Two-dimensional OH⁸⁺ at a bond length of 1.5, odd in x: a lower bound from the local energy, built term by term

An electron moves in the xz plane around two fixed nuclei on the z axis: A, of charge 8, at z = −0.75, and B, of charge 1, at z = 0.75. Its distances are a from A and b from B. E is the lowest level that is odd in x. In atomic units, without the constant Coulomb energy between A and B,
  H = −∇²/2 + V, with V = −8/a − 1/b.
A large variational calculation gives E ≈ −14.8830 (computed), and the continuum for this symmetry starts at 0. The task is to prove a lower bound without a basis set.

Use the elliptic coordinates λ = 2(a + b)/3 and μ = 2(a − b)/3, and let p = λ² − μ², so that λ ≥ 1, −1 ≤ μ ≤ 1 and V = 28μ/(3p) − 12λ/p. The lowest state is unique and has no nodes beyond those that its symmetry forces, so it is χ times a function of λ and μ, where χ = x. As ∇²χ = 0, ∇²(χf) = χΔf, where Δf = ∇²f + 2∇χ·∇f/χ. Then
  |∇λ|² = 16(λ² − 1)/(9p), |∇μ|² = 16(1 − μ²)/(9p), ∇λ·∇μ = 0, Δλ = 16λ/(3p), Δμ = −16μ/(3p).

The local energy of φ = χ exp(−S) is
  W = Hφ/φ = V + ΔS/2 − |∇S|²/2.
For any state ψ of this form, integration by parts gives ⟨ψ|H − W|ψ⟩ = ∫|∇ψ − ψ∇φ/φ|²/2 ≥ 0, so E ≥ inf W (Barta's inequality). Here S must be finite inside the region. It may have cusps, but no kink across a line, which would add a delta function to W. W is concave in the coefficients of S, so optimizing them is a convex problem with one constraint for each configuration, and only a few constraints are active. Adding a multiple of f to S changes W at the rate Δf/2 − ∇S·∇f. It can raise the best bound by at most its coefficient times the sum of these rates, weighted by the active constraints' Lagrange multipliers. Limits are for ε → 0⁺. Where W diverges, the constraint is that its leading coefficient is not negative, and the rates are those of that coefficient. The rates use the printed coefficients. Multipliers and optimized values are only computed. The multipliers add up to 1, apart from those where W diverges, and negligible ones are left out. “Proved” means that W ≥ the bound, with its denominators cleared, was verified rigorously for all configurations by Bernstein subdivision. Proved bounds are rounded down, and the gaps and their percentages come from the bounds and E as printed.

Start with S = αλ + βμ, for which
  W = −8α²(λ² − 1)/(9p) − 8β²(1 − μ²)/(9p) + 4(2α − 9)λ/(3p) + 4(7 − 2β)μ/(3p).
With β = 3.5 and α = 4.5, E ≥ −18 is proved, which leaves a gap of 3.1 to the computed E.
At the optimum, the active constraints are:
  (1) λ = 1.5, μ = 1 (on the axis, 0.38 from B): W = −8α²/9 + 3.2α − 32β/15 − 104/15, multiplier 1
  (2) λ = 1, μ = ε − 1 (at A): εW → 4α/3 + 4β/3 − 32/3, multiplier 2.6
  (3) λ = 1 + ε, μ = 1 (at B): εW → 4α/3 − 4β/3 − 4/3, multiplier 1
Constraint (1) lies on μ = 1, where
  W = −8α²/9 + 4(7 − 2β)/(3(λ² − 1)) + 4(2α − 9)λ/(3(λ² − 1)).

Each new term comes from a scan of simple ones, with constants sized from the variational wave function. Every candidate in turn is added, with all the coefficients roughly optimized, and one is picked by how much of the gap it closes, with a penalty for a long Δf. The other candidates shown are sampled afterwards, favouring those that gain, but leaving out any that beat it or nearly tie. Pairs of the candidates shown are tried too, though some may be skipped. A pair is kept only if it looks clearly better than those tried that include the term picked and have no tiny coefficient. The search also tries dropping a term that it added earlier, or changing any constant in it. These tries are reported only when they are adopted.

Round 1. About 50 candidates are tried for a term γf, including these:
  f = μ²/(2 + μ²), Δf = −64(11μ² − 2)/(9(2 + μ²)³(λ² − μ²)).
  f = μ³, Δf = 16(2μ − 5μ³)/(3p).
  f = μ²/(3 + λ), Δf = (32(1 − 4μ²)/(3 + λ) − 48λμ²/(3 + λ)² + 32μ²(λ² − 1)/(3 + λ)³)/(9p).
  f = ln(1.5 − μ), Δf = (48μ/(1.5 − μ) − 16(1 − μ²)/(1.5 − μ)²)/(9p).
  f = μ⁶, Δf = 32(5μ⁴ − 8μ⁶)/(3p).
One more from the sample is left out, because its weighted sum of rates is unreliable.
With all the coefficients optimized again:
  f | rates at (1), (2), (3) | weighted sum | best γ | bound
  μ²/(2 + μ²) | −0.95, −0.59, −0.59 | −3.1 | −1.1 | −15.00
  μ³ | −6.4, 4, −4 | 0 | no gain (meaning under about 1% of what is left to gain)
  μ²/(3 + λ) | −0.69, −0.75, −0.75 | −3.4 | −1.1 | −15.08
  ln(1.5 − μ) | 4.3, −0.53, 2.7 | 5.6 | 0.61 | −14.92
  μ⁶ | −13, −8, −8 | −42 | −0.098 | −15.42
Keep ln(1.5 − μ), so that S = αλ + βμ + γ ln(1.5 − μ).
With γ = 0.61, β = 4.235 and α = 4.024, E ≥ −14.919 is proved, which leaves a gap of 0.036.
At the optimum, the active constraints are:
  (1) λ = 1.204, μ = −0.83 (0.28 from A): multiplier 0.993
  (2) λ = 1.2, μ = 1 (on the axis, 0.15 from B): W = −8α²/9 + 80α/11 − 200β/33 + 400γ/33 − 380/33, multiplier 0.007

Round 2. About 45 candidates are tried for a term δf, including these:
  f = μ/λ, Δf = −32(μ/λ³ + 2μ/λ)/(9p).
  f = ln(1 + λ), Δf = (48λ/(1 + λ) − 16(λ² − 1)/(1 + λ)²)/(9p).
  f = ln(λ), Δf = 16(1/λ² + 2)/(9p).
  f = μ⁶.
  f = ln(λ² + μ²), Δf = 64(1 + λ² + μ²)/(9(λ² + μ²)²).
With all the coefficients optimized again:
  f | rates at (1), (2) | weighted sum | best δ | bound
  μ/λ | −0.49, −4.1 | −0.52 | −0.022 | −14.910
  ln(1 + λ) | −0.11, −0.13 | −0.11 | −0.15 | −14.902
  ln(λ) | −0.37, −0.52 | −0.37 | −0.044 | −14.903
  μ⁶ | 5.1, −36 | 4.8 | 0.0021 | −14.910
  ln(λ² + μ²) | −0.079, −5.0 | −0.11 | −0.034 | −14.915
Keep ln(1 + λ), so that S = αλ + βμ + γ ln(1.5 − μ) + δ ln(1 + λ).
With δ = −0.154, γ = 0.61, β = 4.234 and α = 4.0945, E ≥ −14.9024 is proved, which leaves a gap of 0.019.
At the optimum, the active constraints are:
  (1) λ = 1.192, μ = −0.83 (0.27 from A): multiplier 0.963
  (2) λ = 1/ε + 1, μ = 0 (far away, in the midplane): W → −8α²/9, multiplier 0.03
  (3) λ = 1.2, μ = 1 (on the axis, 0.15 from B): multiplier 0.007
Constraint (2) lies on λ = 1/ε + 1, where
  W → −8α²/9.

Round 3. Try other constants in the term ln(1.5 − μ), written as ln(1 + k − μ):
  k = 0.1: −14.8840
  k = 0.2: −14.8864
  k = 1: −14.9280
Keep k = 0.1, so that S = αλ + βμ + γ ln(1.1 − μ) + δ ln(1 + λ).
With δ = −0.1547, γ = 0.2347, β = 4.09756 and α = 4.092, E ≥ −14.88404 is proved, which leaves a gap of 0.0010.

In all, S = 4.092λ + 4.09756μ + 0.2347 ln(1.1 − μ) − 0.1547 ln(1 + λ)
gives E ≥ −14.88404. The gap is 0.033% of the first one, and 0.0070% of the binding energy.